The zero-point energy of springs on a triangular prism

Each site has a position x and a momentum p = −i∂/∂x. Enclose the lowest eigenvalue E₀ of
  (a) 2H = Σ pᵢ² + 2x₁² + 2x₂² + 2x₃² + 2x₄² + 2x₅² + 2x₆² + 3(x₁ − x₂)² + 3(x₁ − x₃)² + 4(x₁ − x₄)² + 3(x₂ − x₃)² + 4(x₂ − x₅)² + 4(x₃ − x₆)² + 3(x₄ − x₅)² + 3(x₄ − x₆)² + 3(x₅ − x₆)²
  (b) 2H = Σ pᵢ² + 2x₁² + x₂² + 2x₃² + 2x₄² + x₅² + 2x₆² + 3(x₁ − x₂)² + 3(x₁ − x₃)² + 3(x₁ − x₄)² + 2(x₂ − x₃)² + 3(x₂ − x₅)² + 3(x₃ − x₆)² + 3(x₄ − x₅)² + 3(x₄ − x₆)² + 2(x₅ − x₆)²

Bounds are rounded outwards (lower ones down, upper ones up), and the rounded matrix W has its diagonal lowered where the proof needs it. Percentages come from the rounded numbers as printed.

(a) The potential is xᵀKx/2, with K = [[12, −3, −3, −4, 0, 0], [−3, 12, −3, 0, −4, 0], [−3, −3, 12, 0, 0, −4], [−4, 0, 0, 12, −3, −3], [0, −4, 0, −3, 12, −3], [0, 0, −4, −3, −3, 12]]. Dropping the springs gives E₀ ≥ 3√2 ≥ 4.2426, and a product of Gaussians gives E₀ ≤ ½Σ√Kᵢᵢ = 6√3 ≤ 10.3924. The exact answer is ½ tr √K, so let W be a rounded, symmetric √K. With A = ∇ + Wx and R = K − W², 2H = A†·A + ΣWᵢᵢ + xᵀRx. If R is diagonally dominant then R ⪰ 0, and ½ tr W is a lower bound. The energy of the state exp(−xᵀWx/2) exceeds that by ¼ tr(RW⁻¹), which is at most (tr R)/(4w) if W ⪰ w > 0.

Keeping only the diagonal and the bonds, take W = [[3, −0.5, −0.5, −0.6, 0, 0], [−0.5, 3, −0.5, 0, −0.6, 0], [−0.5, −0.5, 3, 0, 0, −0.6], [−0.6, 0, 0, 3, −0.5, −0.5], [0, −0.6, 0, −0.5, 3, −0.5], [0, 0, −0.6, −0.5, −0.5, 3]].
Then R = [[2.14, −0.25, −0.25, −0.4, −0.6, −0.6], [−0.25, 2.14, −0.25, −0.6, −0.4, −0.6], [−0.25, −0.25, 2.14, −0.6, −0.6, −0.4], [−0.4, −0.6, −0.6, 2.14, −0.25, −0.25], [−0.6, −0.4, −0.6, −0.25, 2.14, −0.25], [−0.6, −0.6, −0.4, −0.25, −0.25, 2.14]], whose diagonal dominates by 0.04, 0.04, 0.04, 0.04, 0.04, 0.04. So E₀ ≥ 9. Gershgorin's discs give w = 1.4, and E₀ ≤ 9 + 12.84/(4·1.4) = 1581/140 ≤ 11.2929, which does not improve on the earlier upper bound.

Take W = [[3.3, −0.52, −0.52, −0.64, −0.12, −0.12], [−0.52, 3.3, −0.52, −0.12, −0.64, −0.12], [−0.52, −0.52, 3.3, −0.12, −0.12, −0.64], [−0.64, −0.12, −0.12, 3.3, −0.52, −0.52], [−0.12, −0.64, −0.12, −0.52, 3.3, −0.52], [−0.12, −0.12, −0.64, −0.52, −0.52, 3.3]].
Then R = [[0.1308, −0.0064, −0.0064, −0.0256, 0.0016, 0.0016], [−0.0064, 0.1308, −0.0064, 0.0016, −0.0256, 0.0016], [−0.0064, −0.0064, 0.1308, 0.0016, 0.0016, −0.0256], [−0.0256, 0.0016, 0.0016, 0.1308, −0.0064, −0.0064], [0.0016, −0.0256, 0.0016, −0.0064, 0.1308, −0.0064], [0.0016, 0.0016, −0.0256, −0.0064, −0.0064, 0.1308]], whose diagonal dominates by 0.0892, 0.0892, 0.0892, 0.0892, 0.0892, 0.0892. So E₀ ≥ 9.9. Gershgorin's discs give w = 1.38, and E₀ ≤ 9.9 + 0.7848/(4·1.38) ≤ 10.0422.

Hence 9.9 ≤ E₀ ≤ 10.0422, a gap of 2.5% of the upper bound on what the springs add (10.0422 − 4.2426 = 5.7996). Numerically (uncertified) E₀ ≈ 9.9638, so the upper bound has 55% of the slack.

(b) Now K = [[11, −3, −3, −3, 0, 0], [−3, 9, −2, 0, −3, 0], [−3, −2, 10, 0, 0, −3], [−3, 0, 0, 11, −3, −3], [0, −3, 0, −3, 9, −2], [0, 0, −3, −3, −2, 10]]. Without springs, E₀ ≥ 1 + 2√2 ≥ 3.8284, and a product of Gaussians gives E₀ ≤ ½Σ√Kᵢᵢ = 3 + √10 + √11 ≤ 9.4790.

Keeping only the diagonal and the bonds, take W = [[2.8, −0.6, −0.5, −0.5, 0, 0], [−0.6, 2.5, −0.4, 0, −0.6, 0], [−0.5, −0.4, 2.7, 0, 0, −0.5], [−0.5, 0, 0, 2.8, −0.6, −0.5], [0, −0.6, 0, −0.6, 2.5, −0.4], [0, 0, −0.5, −0.5, −0.4, 2.7]].
Then R = [[2.3, −0.02, −0.49, −0.2, −0.66, −0.5], [−0.02, 1.87, −0.22, −0.66, 0, −0.44], [−0.49, −0.22, 2.05, −0.5, −0.44, −0.3], [−0.2, −0.66, −0.5, 2.3, −0.02, −0.49], [−0.66, 0, −0.44, −0.02, 1.87, −0.22], [−0.5, −0.44, −0.3, −0.49, −0.22, 2.05]], whose diagonal dominates by 0.43, 0.53, 0.1, 0.43, 0.53, 0.1. So E₀ ≥ 8. Gershgorin's discs give w = 0.9, and E₀ ≤ 8 + 12.44/(4·0.9) = 1031/90 ≤ 11.4556, which does not improve on the earlier upper bound.

Take W = [[3.1, −0.55, −0.55, −0.5, −0.1, −0.1], [−0.55, 2.75, −0.4, −0.1, −0.55, −0.1], [−0.55, −0.4, 2.95, −0.1, −0.1, −0.5], [−0.5, −0.1, −0.1, 3.1, −0.55, −0.55], [−0.1, −0.55, −0.1, −0.55, 2.75, −0.4], [−0.1, −0.1, −0.5, −0.55, −0.4, 2.95]].
Then R = [[0.515, −0.1175, −0.0025, −0.12, −0.0875, −0.04], [−0.1175, 0.6525, −0.1375, −0.0875, −0.165, 0.04], [−0.0025, −0.1375, 0.565, −0.04, 0.04, −0.24], [−0.12, −0.0875, −0.04, 0.515, −0.1175, −0.0025], [−0.0875, −0.165, 0.04, −0.1175, 0.6525, −0.1375], [−0.04, 0.04, −0.24, −0.0025, −0.1375, 0.565]], whose diagonal dominates by 0.1475, 0.105, 0.105, 0.1475, 0.105, 0.105. So E₀ ≥ 8.8. Gershgorin's discs give w = 1.05, and E₀ ≤ 8.8 + 3.465/(4·1.05) = 9.625, which does not improve on the earlier upper bound.

Hence 8.8 ≤ E₀ ≤ 9.4790, a gap of 12% of the upper bound on what the springs add (9.479 − 3.8284 = 5.6506). Numerically E₀ ≈ 9.0840, so the upper bound has 58% of the slack.